A lower bound worked in full for PF₂ with P–F1 at 2.7 Å, (3e, 3o)

The model geometry is C2v, with these bond lengths in Å: each P–F 1.61. Angle: F1–P–F2 99°. From there P–F1 is set to 2.7 Å, the pieces moving rigidly. H is the Coulomb Hamiltonian of 3 electrons in the 3 natural orbitals of a ²A″ CASSCF/cc-pVDZ solution, with 15 inner orbitals (12 a′, 3 a″) kept full.

Orbitals (Cs labels; main atomic weights):
1 (a′): σ(P–F1); F1 2p 60%, P 3p 38%
2 (a″): P 3pπ
3 (a′): σ*(P–F1); P 3p 57%, F1 2p 39%

With E_pq = Σ_σ a†_pσ a_qσ, and leaving out the constant energy of the nuclei and inner orbitals, H = Σ h_pq E_pq + ½ Σ (pq|rs)(E_pq E_rs − δ_qr E_ps). The integrals below, rounded to whole millihartrees (mEh), define this finite model, whose lower bounds say nothing about the continuum. Those not related to them by permutation symmetry are zero.
h₁₁ = −1168, h₂₂ = −919, h₃₃ = −1023, h₁₃ = 140
(11|11) = 486, (22|22) = 426, (33|33) = 444, (11|22) = 266, (11|33) = 453, (22|33) = 302
(12|12) = 9, (13|13) = 228, (23|23) = 15
(11|13) = −161, (12|23) = 11, (13|22) = 91, (13|33) = −106

Enclose its lowest doublet energy E by a trial state and a certificate short enough to check.

Energy bounds are rounded outwards (lower ones down, upper ones up), and floors on eigenvalues and the certificate's constant are rounded down. Gaps come from the printed energies.

The determinant Φ with occupations |210⟩ has E₀ = 2h₁₁ + h₂₂ + (11|11) + 2(11|22) − (12|12) = −2246. These orthogonal functions have its spin:
E₃₁²Φ/2, with coupling to Φ (13|13) = 228, lies −2h₁₁ + 2h₃₃ − (11|11) + (33|33) − 2(11|22) + 2(22|33) + (12|12) − (23|23) = 314 above it
On Φ and these, H − E₀ has the lower triangle [0; 228, 314]. The coefficients 1, −0.53 give E ≤ −2246 − 153.4774/1.2809 ≤ −2365.81. Full CI, which is numerically exact, gives E ≤ −2370.856, so the correlation energy E₀ − E is 124.856 mEh.

On 3 electrons, H is a sum over pairs of K = (h + h′)/2 + v, where h and h′ act on the pair's two electrons and v is their repulsion. A doublet has on average 1.5 singlet and 1.5 triplet pairs. Each costs at least K's lowest eigenvalue for its spin (the D condition). The normalized pair 11 has 2×(−1168)/2 + 486 = −682.0, and 12 has (−1168 − 919)/2 + 266 ± 9. Here are K's blocks, as rounded lower triangles, each with a floor on its eigenvalues that was proved by exact elimination.
Singlet 11, 13, 22, 33: [−682.0; −128.7, −414.5; 9.0, 15.6, −493.0; 228.0, −50.9, 15.0, −579.0] ≥ −875.3
Singlet 12, 23: [−768.5; 172.0, −654.0] ≥ −892.6
Triplet 12, 23: [−786.5; −150.0, −684.0] ≥ −893.8
Triplet 13: −870.5
So E ≥ −1.5×892.6 − 1.5×893.8 = −2679.6, a gap of 247% of the correlation energy.

Holes give the Q condition. The full shell has the Fock elements F₁₁ = −1168 + 486 + 2×266 − 9 + 2×453 − 228 = 519, F₂₂ = −919 + 426 + 2×266 − 9 + 2×302 − 15 = 619, F₃₃ = −1023 + 444 + 2×453 − 228 + 2×302 − 15 = 688 and F₁₃ = 44, and the energy tr(h + F) = −1284. Its 3 holes have −F for h and the same repulsion, and form 1.5 singlet and 1.5 triplet pairs.
Singlet 11, 13, 22, 33: [−33.0; −258.8, 77.5; 9.0, 15.6, −193.0; 228.0, −181.0, 15.0, −244.0] ≥ −390.8
Singlet 12, 23: [−294.0; 80.0, −336.5] ≥ −398.1
Triplet 12, 23: [−312.0; −58.0, −366.5] ≥ −403.4
Triplet 13: −378.5
So E ≥ −1284 − 1.5×398.1 − 1.5×403.4 ≥ −2486.3, a gap of 92%.

Subtracting squares first does better. Let γ_pq = ⟨E_pq⟩ and Γ_pq,rs = Σ_στ ⟨a†_pσ a†_qτ a_sτ a_rσ⟩ = Γ_qp,sr = Γ_rs,pq in a real state, so that ⟨H⟩ = Σ h_pq γ_pq + ½ Σ (pr|qs) Γ_pq,rs. ‖B‖² is ⟨B†B⟩ summed over any spin components, and P†_pq = a†_p↑a†_q↓ + a†_q↑a†_p↓ (one term if p = q).
s₁ = ‖P†₁₁ − 0.73P†₁₃ + 0.53P†₃₃‖² = 2.3467 − 1.5329γ₁₁ − 0.8138γ₃₃ + 2.2338γ₁₃ + 0.5Γ₁₁,₁₁ + 0.5329Γ₁₃,₁₃ + 0.5329Γ₁₃,₃₁ + 0.14045Γ₃₃,₃₃ − 1.46Γ₁₁,₁₃ + 0.53Γ₁₁,₃₃ − 0.7738Γ₁₃,₃₃
s₂ = ‖P†₁₃ + 0.57P†₁₁ + 0.31P†₃₃‖² = 2.421 − 1.3249γ₁₁ − 1.0961γ₃₃ − 1.76γ₁₃ + 0.16245Γ₁₁,₁₁ + Γ₁₃,₁₃ + Γ₁₃,₃₁ + 0.04805Γ₃₃,₃₃ + 1.14Γ₁₁,₁₃ + 0.1767Γ₁₁,₃₃ + 0.62Γ₁₃,₃₃

In ⟨H⟩ − 278.8s₁ − 12.6s₂, these coefficients change:
constant: −2.3467×278.8 − 2.421×12.6 ≥ −684.77
γ₁₁: −1168 + 1.5329×278.8 + 1.3249×12.6 ≈ −723.93
γ₃₃: −1023 + 0.8138×278.8 + 1.0961×12.6 ≈ −782.3
γ₁₃: 280 − 2.2338×278.8 + 1.76×12.6 ≈ −320.61
Γ₁₁,₁₁: 243 − 0.5×278.8 − 0.16245×12.6 ≈ 101.55
Γ₁₃,₁₃: 453 − 0.5329×278.8 − 12.6 ≈ 291.83
Γ₁₃,₃₁: 228 − 0.5329×278.8 − 12.6 ≈ 66.83
Γ₃₃,₃₃: 222 − 0.14045×278.8 − 0.04805×12.6 ≈ 182.24
Γ₁₁,₁₃: −322 + 1.46×278.8 − 1.14×12.6 ≈ 70.68
Γ₁₁,₃₃: 228 − 0.53×278.8 − 0.1767×12.6 ≈ 78.01
Γ₁₃,₃₃: −212 + 0.7738×278.8 − 0.62×12.6 ≈ −4.08
Sharing each, unrounded, among its equal moments gives new integrals, and a new K.
Singlet 11, 13, 22, 33: [−520.83; −63.37, −394.46; 9.00, 15.56, −493.00; 78.01, −116.23, 15.00, −417.83] ≥ −562.84
Singlet 12, 23: [−546.47; 21.85, −533.65] ≥ −562.84
Triplet 12, 23: [−564.47; 0.15, −563.65] ≥ −564.50
Triplet 13: at least −528.12
So E ≥ −684.77 − 1.5×562.84 − 1.5×564.50 = −2375.78, a gap of 3.9%, and with the short trial state −2375.78 ≤ E ≤ −2365.81.

What each square buys, with the weights optimized afresh each time:
square | E ≥ with those up to it | E ≥ with all but it
s₁ | −2382.1 | −2680
s₂ | −2375.8 | −2382.1

A semidefinite program over all squares of aa, a†a† and a†a (DQG) certifies −2374.20 (a gap of 2.7%, in 0.03 s). Adding T1 and T2′, the sums of two squares of cubic operators whose three-electron terms cancel, gives −2370.857 (exact but for rounding).